Blume–Emery–Griffiths model on the Kekulé-distorted honeycomb lattice, with J₁, J₂, J₃, K₁ and D

The infinite Kekulé-distorted honeycomb lattice has sites (0,−2), (2,−2), (−2,0), (2,0), (−2,2), (0,2), repeated with periods (7,0) and (0,7), with metric R² = x² + xy + y². Each site has a spin S = 0 or ±1, and H = Σ J SᵢSⱼ + Σ K Sᵢ²Sⱼ² + Σ D Sᵢ², counting each pair once, with couplings labelled by symmetry class.

class | R² | example | pairs per site
1 | 4 | (2,0) to (0,2) | 1
2 | 9 | (2,0) to (5,0) | 1/2
3 | 12 | (−2,0) to (0,2) | 1

Bound the ground-state energy per site, E₀, for (J₁, J₂, J₃, K₁, D) = (−5, −1, 3, −1, 1), (8, −1, −3, 6, 5) and (−3, 2, −1, 1, 3).

With spatial averages Q = ⟨S²⟩, C = ⟨SᵢSⱼ⟩ and X = ⟨Sᵢ²Sⱼ²⟩, the energy per site is E = J₁C₁ + (1/2)J₂C₂ + J₃C₃ + K₁X₁ + DQ. An inequality that holds in every state of a small cluster can be averaged over all the cluster's symmetry images. That makes it a linear constraint on these moments in any configuration, periodic or not. Below, a, b, c, … are the values on a cluster's sites, in order, and brackets give the classes of their pairs. Each step adds a constraint that the last optimum violates, and minimizes E again. The steps were picked from a wider search, with the final certificate known.

For (−5, −1, 3, −1, 1), E = Q − 5C₁ − (1/2)C₂ + 3C₃ − X₁. Term by term, E ≥ −19/2 at the moments (Q, C₁, C₂, C₃, X₁) = (0, 1, 1, −1, 1).
On the pair a (2,0), b (0,2) [in class 1], the integer N = a−b has ⟨N⟩ = 0 and ⟨N²⟩ = 2Q − 2C₁, so N(N−1) ≥ 0 gives L₁ = Q − C₁ ≥ 0. It was −1 at the last optimum; now linear programming gives E ≥ −17/2 at (1, 1, 1, −1, 1).
On the triangle a (2,0), b (−2,2), c (0,2) [ac, bc in class 1; ab in 3], (2c−a−b)(2c−a−b−1) ≥ 0 gives L₂ = 3Q − 4C₁ + C₃ ≥ 0. It was −2; now E ≥ −6 at (1, 1/2, 1, −1, 1).
On (2,−2), (−2,0), (0,2) [all pairs in class 3], ab + ac + bc ≥ −1 in all 3³ states, so L₃ = 1 + 3C₃ ≥ 0. It was −2; now E ≥ −29/6 at (1, 2/3, 1, −1/3, 1).
On the sites of L₂, a² + b² + 2c² + 2ab − 2ac − 2bc − a²c² − b²c² ≥ 0 in all 3³ states, so L₄ = 2Q − 2C₁ + C₃ − X₁ ≥ 0. It was −2/3; now E ≥ −25/6 at (1, 2/3, 1, −1/3, 1/3).
On the sites of L₁, −a² − b² + a²b² ≥ −1 in all 3² states, so L₅ = 1 − 2Q + X₁ ≥ 0. It was −2/3; now E ≥ −19/6 at (1, 1/3, 1, −1/3, 1).
The certificate is E + 19/6 = (1/6)L₃ + (5/2)L₄ + (3/2)L₅ + (1 − Q) + (1/2)(1 − C₂), in which no term is negative. From above, a search of periodic cells suggests S = −1 where y ≡ 0, 9, 12 mod 14; otherwise S = +1 (12-site cell). Per cell SᵢSⱼ sums to 4 over 12, 6 over 6 and −4 over 12 pairs, which matches the optimum, so E₀ = −19/6.
Relative to the ordering energy (a uniformly random configuration’s energy minus this one’s), 2/9 + 19/6 = 61/18, the gap went 187%, 157%, 84%, 49%, 30%, 0, and dropping one constraint reopens it to 9.8% (L₃), 49% (L₄) or 30% (L₅). For general couplings the multipliers are (J₁ + 2J₃)/6 on L₃, −J₁/2 on L₄, (2K₁ − J₁)/2 on L₅, −2K₁ − D on (1 − Q) and −J₂/2 on (1 − C₂). Varying K₁ alone, the proof holds for −5/2 ≤ K₁ ≤ −1/2.

For (8, −1, −3, 6, 5), E = 5Q + 8C₁ − (1/2)C₂ − 3C₃ + 6X₁. With L₁ to L₅, E ≥ −23/2 at (0, −1, 1, 1, 0).
On (−2,0), (0,2) [in class 3], (b−a)(b−a−1) ≥ 0 gives L₆ = Q − C₃ ≥ 0. It was −1; now E ≥ −17/2 at (0, −1, 1, 0, 0).
On (2,0), (5,0) [in class 2], (a−b)(a−b−1) ≥ 0 gives L₇ = Q − C₂ ≥ 0. It was −1; now E ≥ −8 at (0, −1, 0, 0, 0).
On the sites of L₁, ab + a²b² ≥ 0 in all 3² states, so L₈ = C₁ + X₁ ≥ 0. It was −1; now E ≥ −2 at (0, −1, 0, 0, 1).
On the sites of L₁, a² + b² − 2a²b² ≥ 0 in all 3² states, so L₉ = Q − X₁ ≥ 0. It was −1; now E ≥ −1/2 at (1, −1, 1, 1, 1).
On a (2,0), b (5,0), c (0,2), d (5,2), e (0,5), add these lines, whose means follow the arrows:
  2(a² + c²) + b² + d² → 6Q
  2ac + bd → 3C₁
  −ab − 2ce → −3C₂
  −b²d² − 2a²c² → −3X₁
  de − ae → 0, in a further class 5, with R² = 19
Over 3⁵ states the least sum is −1, so L₁₀ = 1 + 6Q + 3C₁ − 3C₂ − 3X₁ ≥ 0. It was −2; now E ≥ −1/6 at (1/3, −1/3, 1/3, 1/3, 1/3).
The certificate is E + 1/6 = 3L₆ + (15/2)L₈ + L₉ + (1/6)L₁₀. Take S = −1 where 2x + y ≡ 2, 5, 10, 11 mod 14; otherwise S = +1 (12-site cell). Per cell SᵢSⱼ sums to −12 over 12, 2 over 6 and 12 over 12 pairs, and the moments are (1, −1, 1/3, 1, 1), so E₀ = −1/6.
Relative to the ordering energy, 6 + 1/6 = 37/6, the gap went 184%, 135%, 127%, 30%, 5.4%, 0, and dropping one constraint reopens it to 46% (L₆), 122% (L₈), 11% (L₉) or 5.4% (L₁₀). The simpler choice of S = 0 everywhere has moments (0, 0, 0, 0, 0), so the certificate's nonzero term is L₁₀ = 1, and it lies (1/6)·1 = 1/6 above the lower bound.

For (−3, 2, −1, 1, 3), E = 3Q − 3C₁ + C₂ − C₃ + X₁. With L₁ to L₁₀, E ≥ −3/2 at (1/2, 1/2, −1, 1/2, 0).
On the sites of L₁, −ab + a²b² ≥ 0 in all 3² states, so L₁₁ = −C₁ + X₁ ≥ 0. It was −1/2; now E ≥ −1 at (0, 0, −1, 0, 0).
On the sites of L₇, a² + b² + 2ab ≥ 0 in all 3² states, so L₁₂ = Q + C₂ ≥ 0. It was −1, but (1, 1, −1, 1, 1) still reaches −1.
On the sites of L₁₀, add:
  2(a² + c²) + b² + d² → 6Q
  −bd − 2ac → −3C₁
  2ce + ab → 3C₂
  −b²d² − 2a²c² → −3X₁
  de − ae → 0, in class 5
Over 3⁵ states the least sum is −1, so L₁₃ = 1 + 6Q − 3C₁ + 3C₂ − 3X₁ ≥ 0. It was −2; now E ≥ −1/3 at (1/3, 1/3, −1/3, 1/3, 1/3).
The certificate is E + 1/3 = L₆ + 2L₁₁ + (1/3)L₁₃. Take S = −1 where y ≡ 0 mod 2; otherwise S = +1 (12-site cell). Per cell SᵢSⱼ sums to 12 over 12, −2 over 6 and 12 over 12 pairs, and the moments are (1, 1, −1/3, 1, 1), so E₀ = −1/3.
Relative to the ordering energy, 22/9 + 1/3 = 25/9, the gap went 42%, 24%, 24%, 0, and dropping one constraint reopens it to 24% (L₆), 24% (L₁₁) or 24% (L₁₃). The simpler choice of S = 0 everywhere has moments (0, 0, 0, 0, 0), so the certificate's nonzero term is L₁₃ = 1, and it lies (1/3)·1 = 1/3 above the lower bound.

The searches whose results were kept took 0.3 s.